A sum of squares for a Heisenberg magnet on a graph of six sites and eight bonds

Site i has spin sᵢ and spin vector Sᵢ (ħ = 1). Enclose the lowest eigenvalue E₀ of
  (a) H = S₁·S₂ + 4S₂·S₃ + 4S₂·S₄ + S₂·S₅ + 3S₂·S₆ + S₃·S₆ + S₄·S₆ + S₅·S₆, with all spins 1/2
  (b) H = S₁·S₂ + 2S₂·S₃ + 2S₂·S₄ + 2S₂·S₅ + S₂·S₆ + 2S₃·S₆ + 2S₄·S₆ + 2S₅·S₆, with all spins 1/2

Bounds are rounded outwards (lower ones down, upper ones up). Percentages come from the rounded numbers as printed.

(a) The aim is to write the energy as a constant plus squares A†A, whose means cannot be negative. Write [i j] for 4Sᵢ·Sⱼ. For spins ½, [i j]² = 3 − 2[i j] and [i j][j k] + [j k][i j] = 2[i k]. H is unchanged by the site permutation (3 4). Average the ground state over the group that this generates, and write ≃ between operators that then have equal means. Let K = 4H ≃ [1 2] + 8[2 3] + [2 5] + 3[2 6] + 2[3 6] + [5 6], and take
  A₁ = 3 − [2 5] − [4 5] + [5 6]
    A₁² = 18 − 8[2 5] − 8[4 5] + 4[5 6] + 2[2 4] − 2[2 6] − 2[4 6] ≃ 18 − 8[2 5] − 8[3 5] + 4[5 6] + 2[2 3] − 2[2 6] − 2[3 6]
  A₂ = 19 + [1 2] + 5[2 3] + 5[2 4] + 2[2 5] + 4[2 6]
    A₂² = 574 + 36[1 2] + 140[2 3] + 140[2 4] + 68[2 5] + 120[2 6] + 10[1 3] + 10[1 4] + 4[1 5] + 8[1 6] + 50[3 4] + 20[3 5] + 40[3 6] + 20[4 5] + 40[4 6] + 16[5 6] ≃ 574 + 36[1 2] + 280[2 3] + 68[2 5] + 120[2 6] + 20[1 3] + 4[1 5] + 8[1 6] + 50[3 4] + 40[3 5] + 80[3 6] + 16[5 6]
  A₃ = [1 5] + [1 6]
    A₃² = 6 − 2[1 5] + 2[5 6] − 2[1 6]
Let W = 4A₁² + A₂² + 2A₃², and compare it with the energy term by term:
operator | coefficient in W | in 36K
[1 2] | 36 | 36
[2 3] | 4·2 + 280 = 288 | 288
[2 5] | 4·(−8) + 68 = 36 | 36
[2 6] | 4·(−2) + 120 = 112 | 108
[3 6] | 4·(−2) + 80 = 72 | 72
[5 6] | 4·4 + 16 + 2·2 = 36 | 36
[3 5] | 4·(−8) + 40 = 8 | 0
[1 3] | 20 | 0
[1 5] | 4 + 2·(−2) = 0 | 0
[1 6] | 8 + 2·(−2) = 4 | 0
[3 4] | 50 | 0
1 | 4·18 + 574 + 2·6 = 658 | 0
So 36K ≃ W − 658 − 4[2 6] − 8[3 5] − 20[1 3] − 4[1 6] − 50[3 4]. As ⟨W⟩ ≥ 0 and each bracket is −3 or 1, 4E₀ ≥ (−658 − 4 − 8 − 20 − 4 − 50)/36 = −62/3 ≥ −20.6667.

For an upper bound, take the state with
  S₃ + S₄ (spin 1) and S₂ coupled to spin 1/2 up, with scalar product −1 and ⟨S₂ᶻ⟩ = −1/6, ⟨S₃ᶻ⟩ = ⟨S₄ᶻ⟩ = 1/3
  the singlet S₅·S₆ = −3/4
  S₁ᶻ = 1/2
In a group of sites at its largest spin p, Sᵢ acts as sᵢ/p times the group's spin, and an inner bond gives sᵢsⱼ. The moments follow from a rule: if spins p and q are coupled to total spin S with Sᶻ = S, the first has the mean z component [S(S+1) + p(p+1) − q(q+1)]/(2S + 2). A bond between separate factors of the state gives ⟨Sᵢᶻ⟩⟨Sⱼᶻ⟩. This gives ⟨H⟩ = (1/2)·(−1/6) + 4·(−1/2) + 4·(−1/2) − 3/4 = −29/6 ≤ −4.8333.

Hence −5.1667 ≤ E₀ ≤ −4.8333, a gap of 6.9% of the trial energy's depth below the spectrum's mean (at 0). Numerically (uncertified) E₀ ≈ −4.9547, so the lower bound has 64% of the slack.

(b) H is unchanged by the site permutations (3 4 5) and (3 4). Average the ground state over the group that these generate, and write ≃ between operators that then have equal means. Let K = 4H ≃ [1 2] + 6[2 3] + [2 6] + 6[3 6], and take
  A₁ = 11 + [1 2] + 2[2 3] + 2[2 4] + 2[2 5] + [2 6]
    A₁² = 163 + 20[1 2] + 36[2 3] + 36[2 4] + 36[2 5] + 20[2 6] + 4[1 3] + 4[1 4] + 4[1 5] + 2[1 6] + 8[3 4] + 8[3 5] + 4[3 6] + 8[4 5] + 4[4 6] + 4[5 6] ≃ 163 + 20[1 2] + 108[2 3] + 20[2 6] + 12[1 3] + 2[1 6] + 24[3 4] + 12[3 6]
  A₂ = 5 + [3 6] + [4 6] + [5 6]
    A₂² = 34 + 8[3 6] + 8[4 6] + 8[5 6] + 2[3 4] + 2[3 5] + 2[4 5] ≃ 34 + 24[3 6] + 6[3 4]
Let W = A₁² + 4A₂²:
operator | in W | in 18K
[1 2] | 20 | 18
[2 3] | 108 | 108
[2 6] | 20 | 18
[3 6] | 12 + 4·24 = 108 | 108
[1 3] | 12 | 0
[1 6] | 2 | 0
[3 4] | 24 + 4·6 = 48 | 0
1 | 163 + 4·34 = 299 | 0
So 18K ≃ W − 299 − 2[1 2] − 2[2 6] − 12[1 3] − 2[1 6] − 48[3 4]. Thus 4E₀ ≥ (−299 − 2 − 2 − 12 − 2 − 48)/18 = −365/18 ≥ −20.2778.

For an upper bound, take the state with
  S₃ + S₄ + S₅ (spin 3/2) and S₂ + S₆ (spin 1) coupled to spin 1/2 up, with scalar product −5/2 and ⟨S₂ᶻ⟩ = ⟨S₆ᶻ⟩ = −1/6, ⟨S₃ᶻ⟩ = ⟨S₄ᶻ⟩ = ⟨S₅ᶻ⟩ = 5/18
  S₁ᶻ = 1/2
This gives ⟨H⟩ = (1/2)·(−1/6) + 2·(−5/12) + 2·(−5/12) + 2·(−5/12) + 1/4 + 2·(−5/12) + 2·(−5/12) + 2·(−5/12) = −29/6 ≤ −4.8333.

Hence −5.0695 ≤ E₀ ≤ −4.8333, a gap of 4.9% of the trial energy's depth below the spectrum's mean (at 0). Numerically E₀ ≈ −4.9060, so the lower bound has 69% of the slack.